Closed-form bounds for a C₂₄H₁₆ non-Kekulé diradical with five hexagons in the Hubbard model

The molecule is C₂₄H₁₆, with the SMILES [CH2]C1=C2C(=CC3=CC=CC4=CC=C(C5=CC=CC=C5)C2=C43)[CH]C=C1. Its 24 carbons, numbered in that order, have one π orbital each, and the 28 bonds are 1–2–…–19, 20–21, 22–23–24, 2–24, 3–20, 4–22, 6–21, 10–21, 13–20 and 14–19. The Hamiltonian is H = −t Σ hᵢⱼ + U Σ nᵢ↑nᵢ↓, where hᵢⱼ = Σσ (c†ᵢσ cⱼσ + h.c.) hops along a bond. Here t = 1 and U = 4, so energies are in units of t.

We bracket E₀, the lowest energy of this finite lattice model with 24 π electrons, from the bond graph and its spectrum. Working figures are rounded, while bounds come from interval arithmetic.

Bounds are rounded outwards (lower ones down, upper ones up), and working figures to the nearest. Gaps and percentages come from the printed bounds, and a percentage after “at least” is rounded down.

The graph is bipartite, with the 13 atoms 1, 3, 5, 7, 9, 11, 13, 15, 17, 19, 21, 22 and 24 on one sublattice and 11 on the other, so by Lieb's theorem the ground state has spin 1. Its adjacency matrix A has two zero eigenvalues, and the others are ±x, where y = x² solves y¹¹ − 28y¹⁰ + 337y⁹ − … − 1298 = 0. So x = 2.5755, 2.1764, 2.1067, 1.7549, 1.5524, 1.3518, 1.2286, 1 (twice), 0.8882 and 0.7592. Dropping the repulsion gives E₀ ≥ −2Σx ≥ −32.788.

At half filling the repulsion equals 2Σ(nᵢ − 1)². Shared equally among each atom's bonds, it leaves 28 dimers, whose lowest states are singlets at w/2 − √(w²/4 + 4), with w the mean of 4/degree over the two ends.

degrees | bonds | w | energy ≥
1 and 3 | 1 | 8/3 | −1.0704
2 and 2 | 9 | 2 | −1.2361
2 and 3 | 10 | 5/3 | −1.3334
3 and 3 | 8 | 4/3 | −1.4416

These add up to −37.0621, worse than dropping the repulsion. Give each atom all of its repulsion and half of each hop. Its d neighbours act as one orbital with hopping √d/2, so that star's lowest energy is 1 − √(1 + d). With one of degree 1, 14 of degree 2 and nine of degree 3, E₀ ≥ −0.4143 − 14×0.7321 − 9×1.0000 = −19.6637.

Langer and Mattis's bound splits H − 24 by spin, into two copies of Tσ + Σsᵢ(nᵢσ − ½), where Tσ is one spin's hopping and sᵢ = 2nᵢ,−σ − 1 = ±1 is conserved. With s the diagonal matrix of those signs, each is at least −½tr√(A² + 1 − (As + sA)). Changing sign on one sublattice reverses only the last term, so by concavity it can be dropped:
E₀ ≥ 24 − tr√(A² + 1) ≈ 24 − 2(2.7628 + 2.3951 + 2.3320 + 2.0198 + 1.8466 + 1.6815 + 1.5841 + 2×1.4142 + 1.3375 + 1.2555) − 2×1 = −18.0866, and the certified bound is E₀ ≥ −18.087.

For upper bounds, let the two spins fill the negative levels of −A with opposite staggered potentials ±Δ. At Δ = 1.5, with ω = √(x² + Δ²), each eigenvalue ±x contributes −x²/ω to the hopping energy and Δ/ω to the total staggered moment.

x | eigenvalues | ω | x²/ω | Δ/ω
2.5755 | 2 | 2.9805 | 2.2255 | 0.5033
2.1764 | 2 | 2.6432 | 1.7920 | 0.5675
2.1067 | 2 | 2.5862 | 1.7161 | 0.5800
1.7549 | 2 | 2.3086 | 1.3340 | 0.6497
1.5524 | 2 | 2.1587 | 1.1164 | 0.6949
1.3518 | 2 | 2.0192 | 0.9050 | 0.7429
1.2286 | 2 | 1.9389 | 0.7785 | 0.7736
1.0000 | 4 | 1.8028 | 0.5547 | 0.8320
0.8882 | 2 | 1.7432 | 0.4526 | 0.8605
0.7592 | 2 | 1.6812 | 0.3428 | 0.8922
0.0000 | 2 | 1.5000 | 0.0000 | 1.0000

The hopping energy is −23.5446, and the moment per atom is m = 0.74405. Each atom's double occupancy is (1 − mᵢ²)/4, and uneven moments only lower the total, so this spin-density wave's repulsion is at most 24(1 − m²) ≈ 10.7134, and E₀ ≤ −12.831. A self-consistent unrestricted determinant reaches −12.886, with |n↑ − n↓| = 0.88 (1), 0.78 (5), 0.77 (7, 9, 11, 22, 24), 0.76 (8, 12, 15, 16, 17, 18, 19, 23), 0.68 (3, 13, 14, 20) and 0.67 (2, 4, 6, 10, 21) on the atoms in brackets.

A product of singlets puts the six-electron ground state on the hexagons {2, 3, 4, 22, 23, 24}, {6, 7, 8, 9, 10, 21} and {14, 15, 16, 17, 18, 19} (at most −3.6687 each) and the two-electron one on 11–12 and 13–20 (2 − √8 = −0.8284 each), and leaves one electron on each of atoms 1 and 5. The other eight bonds average to zero, so E₀ ≤ −12.662.

With the unrestricted determinant, −18.087 ≤ E₀ ≤ −12.886, a gap of 40% of that state's binding energy from separate atoms. A matrix-product state of bond dimension 200 reaches −15.506, so at least 50% of that gap is on the upper side. Redoing the closed-form constructions at other U gives:

U | E₀ ≥ | ≤ spin-density wave | ≤ product of singlets | gap to the best of these
0.5 | −30.171 | −29.808 | −25.356 | 1.2%
1 | −27.814 | −26.850 | −22.926 | 3.6%
2 | −23.820 | −21.062 | −18.700 | 13%
8 | −11.751 | −6.834 | −7.088 | 66%
16 | −6.626 | −3.478 | −3.673 | 80%